The best shape of cluster for the Hubbard model with correlated hopping on the square tube at n = 1/2

Spin-½ electrons move on an infinite one-dimensional lattice with sites A, B, C and D in each cell. Each cell's bonds, with the far end's cell offset in brackets, are of two types:
  α (legs): A–A(1), B–B(1), C–C(1), D–D(1)
  β (rungs): A–B, A–D, B–C, C–D
Each site has four bonds.

  H = Σ_bonds [−t T_ij + κ(X_ij + X_ji)] + Σ_sites U d_i,

with T_ij = Σ_σ (c†_iσ c_jσ + h.c.), n_i = n_i↑ + n_i↓, d_i = n_i↑ n_i↓ and X_ij = Σ_σ (c†_iσ c_jσ + h.c.) n_i,−σ. Here t = 1, κ = 0.6 and U = 4. There are n = 1/2 electrons per site, or 2 per cell, and e is the ground-state energy per site.

Which of these clusters of seven sites gives the highest lower bound on e? Sites are named by position, so B1 is site B of cell 1.
  (a) A0 B0 A1 A2 A3 A4 A5
  (b) A0 B0 A1 D1 D2 A3 D3
  (c) A0 B0 A1 A2 B2 D2 A3
  (d) A0 B0 C0 A1 A2 B2 C2
  (e) A0 B0 A1 D1 A2 D2 A3
  (f) A0 B0 A1 B1 C1 A2 B2
  (g) A0 B0 A1 B1 C1 D1 A2
  (h) A0 B0 A1 B1 C1 D1 C2
  (i) A0 B0 C0 D0 A1 B1 C1

Bounds are rounded outwards (lower ones down, upper ones up). Gaps come from the printed numbers.

Averaging a ground state over the lattice's symmetries keeps its energy and gives equivalent terms equal means. All sites are equivalent. So if a cluster operator h has the same total coefficient, for each type of term, as one cell of H − μ Σ n_i, then 4e − 2μ = ⟨h⟩, which is at least the lowest level λ of h over all sectors of particle number and Sᶻ. Each bound has its own best μ, and a cluster's means refer to a mixture of the lowest states of h with the right density. A cell has four α bonds and four β bonds, so with the sites numbered as listed, equal weights are:
cluster | bonds | shape | weight of a bond (α, β) | of a site
(a) | α 13 34 45 56 67, β 12 | path | 4/5, 4 | 4/7
(b) | α 13 45 57, β 12 34 67 | path | 4/3, 4/3 | 4/7
(c) | α 13 34 47, β 12 45 46 | tree | 4/3, 4/3 | 4/7
(d) | α 14 45, β 12 23 56 67 | path | 2, 1 | 4/7
(e) | α 13 35 46 57, β 12 34 56 | 4-ring, three dangling sites | 1, 4/3 | 4/7
(f) | α 13 24 36 47, β 12 34 45 67 | two 4-rings, one dangling site | 1, 1 | 4/7
(g) | α 13 24 37, β 12 34 36 45 56 | two 4-rings, one dangling site | 4/3, 4/5 | 4/7
(h) | α 13 24 57, β 12 34 36 45 56 | two 4-rings, one dangling site | 4/3, 4/5 | 4/7
(i) | α 15 26 37, β 12 14 23 34 56 67 | three 4-rings | 4/3, 2/3 | 4/7

Upper bounds come from trial states. Uncorrelated sites, filled at random so as to minimize just the on-site terms, have energy 0. A Hartree–Fock state (local spins up to 0.25, a net spin of 0.25 per site) gives e ≤ −0.8183. Matrix-product states of bond dimension 16, 40 and 100 give e ≤ −0.8320, −0.8750 and −0.8970. A gap is the distance from a lower bound to −0.8970, relative to the energy 0.8970 gained over the uncorrelated sites.

Each bound is at its best μ. N lists the particle numbers in one optimal mixture, with uncertified probabilities.
cluster | equal weights | optimized weights | gap | N | seconds
(a) | −1.5919 | −1.4573 | 62% | 3 (0.501), 4 (0.498), others (0.001) | 4
(b) | −1.4032 | −1.3763 | 53% | 3 (0.50), 4 (0.50) | 2
(c) | −1.3188 | −1.2264 | 37% | 3 (0.501), 4 (0.498), others (0.001) | 3
(d) | −1.4055 | −1.3647 | 52% | 3 (0.50), 4 (0.50) | 1
(e) | −1.3369 | −1.2838 | 43% | 3 (0.50), 4 (0.50) | 3
(f) | −1.1986 | −1.1393 | 27% | 3 (0.50), 4 (0.50) | 2
(g) | −1.2167 | −1.1480 | 28% | 3 (0.50), 4 (0.50) | 3
(h) | −1.2846 | −1.2551 | 40% | 3 (0.502), 4 (0.497), others (0.001) | 3
(i) | −1.2322 | −1.2177 | 36% | 3 (0.501), 4 (0.498), others (0.001) | 2

Cluster (f) is best either way. More bonds do not settle it: (i) has 9, against 8 in (f). Reweighting helps (a) most, by 0.1346.

The weights of (a), at μ = −0.44, round to
  h = −3.03 T_13 − 0.5 T_34 − 0.33 T_45 − 0.1 T_56 − 0.04 T_67 − 4 T_12 + 4.33 X_13 + 1.87 X_31 − 0.2 X_34 − 0.66 X_43 − 0.29 X_45 − 0.07 X_54 − 0.26 X_56 + 0.01 X_65 + 0.03 X_67 + 0.04 X_76 + 1.57 X_12 + 3.23 X_21 − 1.51 d_1 − 1.7 d_2 + 6.29 d_3 + 8.65 d_4 + 3.88 d_5 + 0.41 d_6 − 0.02 d_7 + 0.59 n_1 + 0.55 n_2 + 0.14 n_3 + 0.29 n_4 + 0.14 n_5 + 0.04 n_6 + 0.01 n_7.
With 0, 1, 2, … electrons the lowest levels are about 0.00, −4.54, −4.90, −4.953, −4.946, −4.941, −4.89, −4.58, −4.23, −3.66, −2.32, −1.54, 2.47, 9.73, 19.52. The proved minimum gives e ≥ [−4.9526 − 0.44 × 2]/4 ≥ −1.4582. A separate certificate, not shown, has less rounded coefficients, and its own minimum over all particle numbers gives −1.4573.

The weights of (g), at μ = −0.17, round to
  h = −1.73 T_13 − 0.68 T_24 − 1.59 T_37 − 0.42 T_12 − 1.56 T_34 − 1.24 T_36 − 0.49 T_45 − 0.29 T_56 + 1.19 X_13 + 0.39 X_24 + 1.76 X_31 + 1.35 X_37 − 0.78 X_42 + 0.89 X_73 + 0.23 X_12 + 0.4 X_21 + 1.35 X_34 + 1.32 X_36 + 0.55 X_43 − 0.47 X_45 + 0.39 X_54 + 0.12 X_56 + 0.9 X_63 + 0.01 X_65 + 1.14 d_1 + 0.42 d_2 − 2.45 d_3 + 14.71 d_4 + 0.14 d_5 + 0.85 d_6 + 1.19 d_7 − 0.1 n_1 + 0.16 n_2 + 0.16 n_3 + 0.2 n_4 + 0.14 n_5 + 0.12 n_7.
The levels are about 0.00, −3.05, −4.20, −4.254, −4.251, −4.13, −4.03, −3.81, −3.32, −2.70, −1.88, −0.84, 0.53, 2.34, 17.36. The proved minimum gives e ≥ [−4.2545 − 0.17 × 2]/4 ≥ −1.1487. A separate certificate with less rounded coefficients gives −1.1480.

For (f), at μ = −0.13, h is the sum over rows of the coefficient times the average of the operators.
operators | equal share | mean at equal shares (uncertified) | optimized coefficient, rounded
T_ij on α bonds, total −4:
  T_13, T_36 | 1/2 | 0.62 | −1.33
  T_24, T_47 | 1/2 | 0.56 | −2.67
T_ij on β bonds, total −4:
  T_12, T_67 | 1/2 | 0.86 | −0.65
  T_34 | 1/4 | 0.67 | −1.93
  T_45 | 1/4 | 0.68 | −1.42
d_i, total 16:
  d_1, d_6 | 2/7 | 0.01 | 1.31
  d_2, d_7 | 2/7 | 0.004 | 2.71
  d_3 | 1/7 | 0.01 | 14.22
  d_4 | 1/7 | 0.01 | −2.64
  d_5 | 1/7 | 0.001 | 0.4
X_ij on α bonds, total 4.8:
  X_13, X_63 | 1/4 | 0.06 | 0.96
  X_24, X_74 | 1/4 | 0.05 | 1.85
  X_31, X_36 | 1/4 | 0.05 | −0.85
  X_42, X_47 | 1/4 | 0.07 | 2.84
X_ij on β bonds, total 4.8:
  X_12, X_67 | 1/4 | 0.06 | 0.27
  X_21, X_76 | 1/4 | 0.05 | 0.06
  X_34 | 1/8 | 0.07 | 0.67
  X_43 | 1/8 | 0.09 | 1.63
  X_45 | 1/8 | 0.07 | 1.25
  X_54 | 1/8 | 0.03 | 0.92
n_i, total 0.52:
  n_1, n_6 | 2/7 | 0.51 | 0.25
  n_2, n_7 | 2/7 | 0.50 | −0.03
  n_3 | 1/7 | 0.49 | 0.14
  n_4 | 1/7 | 0.52 | 0.12
  n_5 | 1/7 | 0.46 | 0.04
The levels are about 0.00, −3.06, −4.23, −4.296, −4.298, −4.22, −4.269, −4.16, −3.64, −2.80, −1.79, −0.68, 0.71, 2.62, 17.04. The proved minimum gives e ≥ [−4.2984 − 0.13 × 2]/4 = −1.1396. A separate certificate with less rounded coefficients gives −1.1393. Equal weights let ⟨T_12⟩ exceed ⟨T_34⟩ by 0.19, and the optimum brings both to about 0.68.

The gap 0.2423 of (f) splits among the terms of H by the difference of their uncertified means:
term | coefficient per site | mean in the bound | in the best trial state | part of the gap
T_ij on α bonds | −1 | 0.61091 | 0.49403 | 0.1169
T_ij on β bonds | −1 | 0.68468 | 0.50603 | 0.1787
d_i | 4 | 0.00534 | 0.00391 | −0.0057
X_ij on α bonds | 1.2 | 0.05270 | 0.02921 | −0.0282
X_ij on β bonds | 1.2 | 0.05977 | 0.04365 | −0.0193
These approximate parts add up to 0.2424.

Two shapes can share H, each adding its own λ. Pairing (f) with (i) gives −1.1335 and with (g) −1.1367, and pairing it with (a), (b), (c), (d), (e) or (h) gains nothing at this precision.

Result: −1.1335 ≤ e ≤ −0.8970, a gap of 26%. The lower bound comes from pairing (f) with (i), by a separate certificate that is not shown. The best mean-field energy found, −0.8183, is too high by 0.0787 to 0.3152.

With U and κ tripled, the optimized bounds become (a) −1.5177, (b) −1.4368, (c) −1.2921, (d) −1.4266, (e) −1.3355, (f) −1.1825, (g) −1.1932, (h) −1.2957 and (i) −1.2604, so the lead is unchanged.